Seven quantum particles joined as a network of 11 bonds: bounds from springs

Seven distinguishable particles of mass 1 move in the three-dimensional continuum at zero total momentum. They are bonded along 12, 14, 15, 23, 25, 26, 34, 35, 45, 57, 67, and H = Σpᵢ²/2mᵢ + Σ_bonds v(r), with ħ = 1. Bound the ground-state energy E for v = −1/r and v = r⁴.

Bounds are rounded outwards (lower ones down, upper ones up), and the constants in their formulas in the safe direction. Percentages come from the printed numbers.

If the kinetic energy is at least Σap², with each p conjugate to its bond, then E is at least the sum of the lowest levels e(a) of ap² + v. The naive split divides each particle's 1/2m equally among its bonds. Any springs kr²/2 on the bonds give a split that wastes nothing: if their ground state has ⟨r²⟩ = (3/2)D on a bond, then a = kD²/2 and p = Σₗ⟨rₗ·r⟩pₗ/⟨r²⟩ (optimized Hall–Post). In the tables D, a and e are rounded down in turn, and sums count each bond of a row. For k = 1 the normal modes' z = ω² solve (z − 3)(z² − 8z + 14)(z³ − 11z² + 34z − 26) = 0, and are 1.14, 2.59, 3, 3.68, 5.41, 6.18, so Σω = ΣD ≈ 11.14.
bonds | naive a | D | a
12, 23 | 1/6 + 1/8 = 7/24 | 0.98952 | 0.48957
14, 34 | 1/6 + 1/6 = 1/3 | 1.02342 | 0.52369
15, 35 | 1/6 + 1/10 = 4/15 | 0.93475 | 0.43687
25 | 1/8 + 1/10 = 9/40 | 0.88355 | 0.39033
26 | 1/8 + 1/4 = 3/8 | 1.12814 | 0.63634
45 | 1/6 + 1/10 = 4/15 | 0.93724 | 0.43920
57 | 1/10 + 1/4 = 7/20 | 1.10992 | 0.61596
67 | 1/4 + 1/4 = 1/2 | 1.18568 | 0.70291

For v = −1/r, scaling gives e(a) = −0.25/a. The best springs obey k ∝ 1/D^(3/2), solved by iteration (0.06 s) and rounded.
bond | naive e | e at k = 1 | tuned k | D | a | e
12 (×2) | −0.8572 | −0.5107 | 0.82 | 1.0863 | 0.4838 | −0.5168
14 (×2) | −0.7500 | −0.4774 | 0.78 | 1.1276 | 0.4958 | −0.5043
15 (×2) | −0.9375 | −0.5723 | 0.93 | 0.9999 | 0.4649 | −0.5378
25 | −1.1112 | −0.6405 | 1 | 0.9545 | 0.4555 | −0.5489
26 | −0.6667 | −0.3929 | 0.44 | 1.6473 | 0.5969 | −0.4189
45 | −0.9375 | −0.5693 | 0.92 | 1.0075 | 0.4669 | −0.5355
57 | −0.7143 | −0.4059 | 0.47 | 1.5838 | 0.5894 | −0.4242
67 | −0.5000 | −0.3557 | 0.36 | 1.8785 | 0.6351 | −0.3937
Summing over bonds gives E ≥ −9.0191 (naive), −5.4851 (k = 1) and −5.4390 (tuned k). Parabolas α + 0.117 kr²/2 that touch v lie above it, so envelope theory gives Σα + (3/2)Σω ≤ −7.2537 + 14.1419 × √0.117, and E ≤ −2.4164. A Gaussian with variances sD has ⟨H⟩ ≤ 3.5355/s − 8.0788/√s, so E ≤ −4.6151 at s = 0.766. Write it as exp(−ρ²/4s). Any function of this hyperradius ρ sees at most −0.78567∇² − 32.823/ρ in 18 dimensions, the operator that reproduces those terms, so E ≤ −4.7448.
Thus −5.4390 ≤ E ≤ −4.7448. Relative to the best upper bound, the three splits fall short by 90%, 16% and 15%, and the envelope misses by 49%. Tuning the springs closes 6% of the gap left at k = 1.

For v = r⁴, scaling gives e(a) ≥ 3.79967 a^(2/3). The best springs obey k ∝ D, solved by iteration (0.07 s) and rounded.
bond | naive e | e at k = 1 | tuned k | D | a | e
12 (×2) | 1.671 | 2.3602 | 0.88 | 1.05871 | 0.49318 | 2.3718
14 (×2) | 1.826 | 2.4686 | 0.91 | 1.08639 | 0.53701 | 2.5103
15 (×2) | 1.574 | 2.1876 | 0.84 | 1.00891 | 0.42751 | 2.1563
25 | 1.405 | 2.0293 | 0.8 | 0.95665 | 0.36607 | 1.9444
26 | 1.975 | 2.8110 | 0.97 | 1.15379 | 0.64564 | 2.8383
45 | 1.574 | 2.1954 | 0.84 | 1.00913 | 0.42770 | 2.1569
57 | 1.887 | 2.7507 | 0.96 | 1.14055 | 0.62441 | 2.7758
67 | 2.393 | 3.0038 | 1 | 1.19522 | 0.71427 | 3.0361
Summing over bonds gives E ≥ 19.376 (naive), 26.8230 (k = 1) and 26.8283 (tuned k). Parabolas α + 3.72 kr²/2 that touch v lie below it, so envelope theory gives Σα + (3/2)Σω ≥ −7.633 + 15.836 × √3.72, and E ≥ 22.910. A Gaussian with variances sD has ⟨H⟩ ≤ 3.9593/s + 189.49 s², so E ≤ 27.168 at s = 0.219. Functions of its hyperradius see at most −0.87985∇² + 0.52637 ρ⁴ in 18 dimensions, so E ≤ 27.078.
Thus 26.8283 ≤ E ≤ 27.078. Relative to the best upper bound, the three splits fall short by 28%, 0.94% and 0.92%, and the envelope misses by 15%. Tuning the springs closes 2% of the gap left at k = 1.